Exactly solvable pieces for the spin-3/2 Heisenberg model on a partly bond-decorated triakis triangular lattice, J = (1, 1, 1/3)

Spins 3/2 sit on the infinite triakis triangular lattice with an extra site on each bond of one kind. Its 2D cell has nine sites (A, B1, B2, C1 to C6), and A(1,0) is A shifted by (1,0) cells. Each cell's 15 bonds form three symmetry classes:
class 1, J₁ = 1: A–A(1,0), A–A(0,1), A–A(1,−1) (original bonds, making a connected net)
class 2, J₂ = 1: A–C1, A–C2, A–C3, A–C4, A–C5, A–C6 (making six-arm stars)
class 3, J₃ = 1/3: B1–C1, B1–C2(−1,0), B1–C3(0,−1), B2–C4, B2–C5(1,0), B2–C6(0,1) (making three-arm stars)
H = Σ J Sᵢ·Sⱼ counts each bond once, with ħ = 1. Bound the ground-state energy per site, e.

Decimal bounds are rounded outwards (lower ones down, upper ones up). Gaps and percentages come from the printed numbers.

Let cₖ be the mean of ⟨S·S⟩ over class k. The classes have 1/3, 2/3 and 2/3 bonds per site, so e = (1/3)c₁ + (2/3)c₂ + (2/9)c₃. An operator inequality on a small piece, averaged over its symmetry copies, constrains c₁, c₂ and c₃ in any state. Minimizing e under such constraints gives a lower bound. A piece's sites are numbered as listed, and a sum of spins shares its letter with its quantum number.

Single bonds allow −15/4 ≤ c₁, c₂, c₃ ≤ 9/4, so e ≥ −55/12, with the optimum c = (−15/4, −15/4, −15/4).

Stars.
(a) On the three-arm star {B1, C1, C2(−1,0), C3(0,−1)}, K = S₂+S₃+S₄ and T = S₁+K give S₁·K = (1/2)T(T+1) − (1/2)K(K+1) − 15/8, with minimum −33/4 at (K, T) = (9/2, 3) (next −27/4 at (7/2, 2), then −21/4 at (5/2, 1)). Its three bonds of class 3 give 3c₃ ≥ −33/4, which the last optimum's −45/4 violates.
(b) On the six-arm star {A, C1, C2, C3, C4, C5, C6}, K = S₂+…+S₇ and T = S₁+K give S₁·K = (1/2)T(T+1) − (1/2)K(K+1) − 15/8, with minimum −15 at (K, T) = (9, 15/2) (next −27/2 at (8, 13/2), then −12 at (7, 11/2)). Its six bonds of class 2 give 6c₂ ≥ −15, which the last optimum's −45/2 violates.
(c) On the twelve-arm star {A, C1, C2, C3, C4, C5, C6, A(1,0), A(−1,0), A(0,1), A(0,−1), A(1,−1), A(−1,1)}, K = S₂+…+S₁₃ and T = S₁+K give S₁·K = (1/2)T(T+1) − (1/2)K(K+1) − 15/8, with minimum −57/2 at (K, T) = (18, 33/2) (next −27 at (17, 31/2), then −51/2 at (16, 29/2)). Its six class-1 and six class-2 bonds give 6c₁ + 6c₂ ≥ −57/2, which the last optimum's −45 violates.
By (a), (b) and (c), e = (2/27)(3c₃) + (1/18)(6c₂) + (1/18)(6c₁ + 6c₂) ≥ −11/18 − 5/6 − 19/12 = −109/36, now at c = (−9/4, −5/2, −11/4).

Simplices.
(d) On the triangle {A, A(1,0), A(0,1)}, T = S₁+S₂+S₃ gives S₁·S₂ + S₁·S₃ + S₂·S₃ = (1/2)T(T+1) − 45/8, with minimum −21/4 at T = 1/2 (next −15/4 at 3/2, then −5/4 at 5/2). Its three bonds of class 1 give 3c₁ ≥ −21/4, which the last optimum's −27/4 violates.
By (a), (b) and (d), e = (2/27)(3c₃) + (1/9)(6c₂) + (1/9)(3c₁) ≥ −11/18 − 5/3 − 7/12 = −103/36, now at c = (−7/4, −5/2, −11/4).

Complete multipartite pieces gain nothing, as c = (−7/4, −5/2, −11/4) still satisfies the one inequality kept for these pieces: 4c₁ ≥ −12, from equal weights on the square {A, A(1,0), A(0,1), A(1,−1)} (opposite corners first).

Pieces with weighted inner bonds.
(e) On the three-triangle windmill {A, A(1,0), A(0,1), A(−1,0), A(−1,1), A(0,−1), A(1,−1)}, K = S₂+S₃, L = S₄+S₅, M = S₆+S₇, N = K+L+M and T = S₁+N give 4S₁·N + 3S₆·S₇ + 3S₄·S₅ + 3S₂·S₃ = 2T(T+1) − 2N(N+1) + (3/2)M(M+1) + (3/2)L(L+1) + (3/2)K(K+1) − 165/4, with minimum −195/4 at (K, L, M, N, T) = (1, 1, 1, 3, 3/2), (1, 1, 2, 4, 5/2), (1, 2, 2, 5, 7/2) and (2, 2, 2, 6, 9/2) (next −183/4), up to swapping like groups of sites. Its nine bonds of class 1, counted with their weights, give 33c₁ ≥ −195/4, which the last optimum's −231/4 violates.
By (a), (b) and (e), e = (2/27)(3c₃) + (1/9)(6c₂) + (1/99)(33c₁) ≥ −11/18 − 5/3 − 65/132 = −1097/396, now at c = (−65/44, −5/2, −11/4).

Trial states give upper bounds.
Point the spins in a plane, with A at 0°, B1 at 0°, B2 at 0°, C1 at 180°, C2 at 165°, C3 at 195°, C4 at 180°, C5 at 195°, C6 at 165°, and turn them by 255° and 90° per cell along the two axes. Then c₁ = (3/4)cos 90° + (3/4)cos 105° + (3/4)cos 165°, c₂ = (3/2)cos 165° + (3/4)cos 180° and c₃ = (3/4)cos 90° + (3/4)cos 105° + (3/4)cos 180°, so e ≤ −1.9819.
Put C1, C2, C3, C4, C5 and C6 down and A, B1 and B2 up, reversing with each step along the second axis. Then 2 of 3, 6 of 6 and 4 of 6 bonds are antiparallel, so c = (−3/4, −9/4, −3/4) and e ≤ −23/12 < −1.9166.
On each antiparallel bond of class 2 or 3, with i up and j down, now apply exp(−2iθ SˣᵢSʸⱼ), and write s = sin θ, u = cos θ. These gates commute, and a partner of spin S shortens a site's mean spin by u^(2S). Summing 2S over a site's partners gives m = 18 (A), 6 (B1, B2, C1, C2, C4, C5) and 3 (C3, C6). With g = uᵐ⁻¹, a gated bond's ⟨S·S⟩ is multiplied by gᵢgⱼ + s(gᵢ + gⱼ), and any other's by u^(2S) for each partner that its ends don't share:
  c₁ = −(3/4)u³⁶
  c₂ = −(3/4)u¹⁹ − (3/2)u²² − (3/4)su² − (3/2)su⁵ − (9/4)su¹⁷
  c₃ = (3/4)u⁹ − (3/2)u¹⁰ − 3su⁵
At s = 0.08, c ≈ (−0.66814, −2.45148, −0.96015) and e ≤ −2.0704.
Or isolate the six-arm star {A, C1, C2, C3, C4, C5, C6}, repeated in every cell, and leave the other two spins unpolarized. Rotation-averaged ground states make all other bonds vanish. On {A, C1, C2, C3, C4, C5, C6}, the levels are those of (b). So e ≤ (−15)/9 = −5/3 < −1.6666.

Each row keeps the pieces above it, except in the last column. Gaps run from the exact fractions above to the −2.0704 of the gated state, relative to its magnitude.
pieces added | inequalities kept for these pieces (the strongest for each left side) | e ≥ | gap | e ≥ from these and single bonds
single bonds | 6 | −4.5834 | 121% | −4.5834
stars | 9 | −3.0278 | 46% | −3.0278
simplices | 1 | −2.8612 | 38% | −3.9167
complete multipartite pieces | 1 | −2.8612 | 38% | −4.3334
pieces with weighted inner bonds | 24 | −2.7703 | 34% | −3.5834
The last column also rests on:
  5c₁ + 4c₂ ≥ −75/4, from weights 2 (1–2, 1–3, 1–4, 1–5) and 1 (4–5) on the 5-site piece {A, C1, C2, A(1,0), A(0,1)}
  for simplices, e = (2/3)c₂ + (2/9)c₃ + (1/9)(3c₁) ≥ −5/2 − 5/6 − 7/12 = −47/12
  for complete multipartite pieces, e = (2/3)c₂ + (2/9)c₃ + (1/12)(4c₁) ≥ −5/2 − 5/6 − 1 = −13/3
  for pieces with weighted inner bonds, e = (2/5)c₂ + (2/9)c₃ + (1/15)(5c₁ + 4c₂) ≥ −3/2 − 5/6 − 5/4 = −43/12
Of the inequalities kept in all rows together, 28 aren't printed above, as no bound in the table needs them.

So −2.7703 ≤ e ≤ −2.0704. The gated state leaves slack 5.3696 in (a), 0.2911 in (b) and 26.7014 in (e). Multiplied by 2/27, 1/9 and 1/99, that is 57%, 5% and 39% of the gap of 0.6999 (101% in all, owing to rounding). With e ≤ −2.0704, single bonds and the lettered inequalities force −1.478 ≤ c₁ ≤ 0.623; −2.500 ≤ c₂ ≤ −1.450; −2.750 ≤ c₃ ≤ 0.400.